Weighted clusters for the spin-1/2 XY model on the prismatic pentagonal lattice, J = (1, −1, −1), Δ = 0

Spins 1/2 sit on the infinite prismatic pentagonal lattice (the dual of the tiling 3³.4²). Its 2D cell has three sites (A, B1, B2), and B2(−1,0) is B2 shifted by (−1,0) cells. Each cell's five bonds form three symmetry classes:
class 1, J₁ = 1: B1–B2, B1–B2(−1,0) (making chains)
class 2, J₂ = −1: A–B1, A–B2(0,−1) (making three-site paths)
class 3, J₃ = −1: A–A(1,0) (making chains)
H = Σ J (SˣᵢSˣⱼ + SʸᵢSʸⱼ + Δ SᶻᵢSᶻⱼ) counts each bond once, with Δ = 0 and ħ = 1. Bound the ground-state energy per site, e.

Bounds are rounded outwards (lower ones down, upper ones up), and a tiny safety margin can shift even round values. Unless stated otherwise, gaps and percentages come from the printed numbers.

Let t₁, t₂, t₃ be the means of ⟨SˣSˣ + SʸSʸ⟩ over each class and z₁, z₂, z₃ those of ⟨SᶻSᶻ⟩ over each class. Then e = (2/3)t₁ − (2/3)t₂ − (1/3)t₃. One bond splits by its total Sᶻ, with levels −0.5, 0.5, 0. Term by term, e ≥ −(5/3) × 0.5 > −0.8334.

Any state bounds e from above. These repeat a unit along the given cell vectors, perhaps with commuting or disjoint gates on top, so that interval arithmetic can evaluate them on the infinite lattice.
optimized unit | repeated by | e ≤
six unentangled spins | (1,0) (1,−2) | −0.4166
six spins with 10 commuting gates exp(−iθSᶻSᶻ), one a bond, in local axes | (1,0) (1,−2) | −0.4533
one 16-site and one 8-site cluster | (4,0) (2,−2) | −0.4506
one 16-site and one 8-site cluster joined by four 4-site, two 3-site and one 2-site gate | (4,0) (2,−2) | −0.4623

For Anderson's cluster bound, spread one cell's total couplings, 2 for t₁, −2 for t₂, −1 for t₃, 0 for z₁, 0 for z₂ and 0 for z₃, over the matching terms in a cluster, to make an operator W. Averaged over its symmetry copies, ⟨W⟩ = 3e in the ground state, so e ≥ λ/3 for its lowest eigenvalue λ. The weights can be tuned, and other terms added with weights that cancel over equivalent places, since neither changes that average. These are five of 36 clusters tried with tuned weights, each the best trade-off of bound and simplicity in its size range, except IV, picked as a weaker contrast:
I, A with its four neighbours and two further sites: A, B1, B2(0,−1), A(1,0), A(−1,0), B1(0,−1), B1(1,−1)
II, A with its four neighbours and four further sites: A, B1, B2(0,−1), A(1,0), A(−1,0), B1(0,−1), B1(1,−1), B2(1,−1), B2(−1,−1)
III, a pentagon with six of its seven neighbours and one further site: A, B1, B2, B1(1,0), A(1,0), B2(0,−1), B2(1,−1), B1(1,−1), B2(1,0), B2(−1,0), A(−1,0), A(2,0)
IV, a class-3 bond with its six neighbours and four further sites: A, A(1,0), A(−1,0), A(2,0), B1, B1(1,0), B2(0,−1), B2(1,−1), B2, B1(1,−1), A(−2,0), A(3,0)
V, a class-3 bond with its six neighbours and six further sites: A, A(1,0), A(−1,0), A(2,0), B1, B1(1,0), B2(0,−1), B2(1,−1), B2, B1(1,−1), B1(0,−1), B2(1,0), B2(−1,0), B1(2,−1)

The table has certified lower bounds on e, with the number of free weights in brackets. The gap is from a row's best bound to the best trial state's energy, relative to that energy's magnitude, 0.4623.
cluster | sites | bonds by class | equal weights | tuned weights | added pair terms | added four-site terms | gap | seconds
I | 7 | 2+2+2 | −0.5148 | −0.5049 (2) | −0.5008 (6) | −0.5007 (17) | 8.3% | 0.3
II | 9 | 4+4+2 | −0.5109 | −0.4951 (6) | −0.4900 (14) | not run | 6.0% | 0.4
III | 12 | 6+4+3 | −0.4974 | −0.4891 (8) | −0.4815 (34) | not run | 4.2% | 2
IV | 12 | 4+4+5 | −0.5266 | −0.5055 (4) | −0.5023 (12) | not run | 8.7% | 1
V | 14 | 8+4+3 | −0.4890 | −0.4840 (4) | −0.4800 (18) | not run | 3.8% | 6
On V, tuned weights close 19% of the gap from −0.4890 and added pair terms 15%. The 9 sites of II beat the 12 of IV by 0.0123.

Number the sites of V from 1 to 14. Each row's terms share its weight evenly.
for | terms | equal weight | mean in a ground state of that W | tuned weight
t₁ | 5–9, 6–9, 7–10, 8–10 | 1 | −0.287 | 1.4
t₁ | 5–13, 6–12, 7–11, 8–14 | 1 | −0.327 | 0.6
t₂ | 1–5, 1–7, 2–6, 2–8 | −2 | 0.286 | −2
t₃ | 1–2 | −1/3 | 0.228 | −0.8
t₃ | 1–3, 2–4 | −2/3 | 0.307 | −0.2
z₁ | 5–9, 6–9, 7–10, 8–10 | 0 | −0.058 | −0.3
z₁ | 5–13, 6–12, 7–11, 8–14 | 0 | −0.085 | 0.3
z₂ | 1–5, 1–7, 2–6, 2–8 | 0 | −0.061 | 0
z₃ | 1–2 | 0 | −0.025 | −0.3
z₃ | 1–3, 2–4 | 0 | −0.067 | 0.3
Equal weights let t₁ be −0.327 on 5–13 but −0.287 on the equivalent 5–9. Tuning gives these two terms the weights 0.15 and 0.35, and both means become −0.303 in a mixture of the tuned W's lowest states. For total Sᶻ = 0, 1, 2, 3, 4, W's lowest levels are −1.4520, −1.4424, −1.4106, −1.3435, −1.2036, and no other sector goes below the least of them. With these rounded weights, interval Cholesky factorization proves W ≥ −1.4521, so e ≥ −0.4841. The table's −0.4840 comes from a separate certificate, with the weights tuned to seven decimals.

That optimum still tells apart operators that the lattice makes equivalent. Added terms equalize the sets (a), (b) and (c) in turn, each the best of up to four tried, using four of the 14 further free weights.
set | added terms | mean just before its turn | weight
(a) | SˣSˣ + SʸSʸ on 5–6, 7–8 | 0.233 | −0.33
(a) | SˣSˣ + SʸSʸ on 9–12, 9–13, 10–11, 10–14 | 0.257 | 0.33
(b) | SˣSˣ + SʸSʸ on 1–9, 1–10, 2–9, 2–10 | −0.238 | 0.16
(b) | SˣSˣ + SʸSʸ on 1–11, 1–13, 2–12, 2–14 | −0.242 | 0
(b) | SˣSˣ + SʸSʸ on 3–11, 3–13, 4–12, 4–14 | −0.273 | −0.16
(c) | Sᶻ₁Sᶻ₁₂, Sᶻ₁Sᶻ₁₄, Sᶻ₂Sᶻ₁₁, Sᶻ₂Sᶻ₁₃ | −0.004 | 0.18
(c) | Sᶻ₃Sᶻ₉, Sᶻ₃Sᶻ₁₀, Sᶻ₄Sᶻ₉, Sᶻ₄Sᶻ₁₀ | −0.022 | −0.18
The ten earlier weights are now 0.78, 1.22, −2, −0.65, −0.35, 0.37, −0.37, 0, −0.17, 0.17. With this rounding, W ≥ −1.4439, so e ≥ −0.4813, a gain of 0.0028. With unrounded weights, the three steps bring 51%, 29% and 20% of the gain. The table's −0.4800 comes from a separate certificate, with all 18 free weights tuned to seven decimals.

The best lower bound is the table's entry for V with added pair terms, whose certificate isn't printed. So −0.4800 ≤ e ≤ −0.4623, which is 0.0457 to 0.0634 below the unentangled state's −0.4166. Quantum Monte Carlo on 864 sites at temperature 1/40 gives an uncertified −0.4662 ± 0.0001, 78% of the way from the lower bound to the upper.
uncertified mean | optimum of cluster V | best trial state | difference × coefficient in e
t₁ | −0.3006 | −0.2876 | 0.0087
t₂ | 0.2825 | 0.2733 | 0.0061
t₃ | 0.2737 | 0.2653 | 0.0028
z₁ | −0.0663 | −0.0581 | 0.0000
z₂ | −0.0525 | −0.0466 | 0.0000
z₃ | −0.0408 | −0.0391 | 0.0000
The last column adds up to 0.0176, which differs from cluster V's gap of 0.0177 owing to rounding.

Retuning cluster III, without added terms, at other values of Δ gives these bounds, beside some of its uncertified means:
Δ | e ≥ | z₁ | z₂ | z₃
−0.6 | −0.5041 | −0.05 | −0.09 | −0.05
−0.4 | −0.4966 | −0.06 | −0.08 | −0.05
−0.2 | −0.4917 | −0.07 | −0.07 | −0.05
0.2 | −0.4888 | −0.08 | −0.05 | −0.04
0.4 | −0.4909 | −0.09 | −0.04 | −0.04
0.8 | −0.5053 | −0.11 | −0.01 | −0.03
Used as a trial state at another Δ, the original ground state has energy e + ((2/3)z₁ − (2/3)z₂ − (1/3)z₃)(Δ), which can't be below that row's bound. Since e ≤ −0.4623, Δ = 0.8 gives (2/3)z₁ − (2/3)z₂ − (1/3)z₃ ≥ (−0.5053 + 0.4623)/0.8 ≥ −0.054 and Δ = −0.6 gives (2/3)z₁ − (2/3)z₂ − (1/3)z₃ ≤ (−0.5041 + 0.4623)/(−0.6) ≤ 0.070.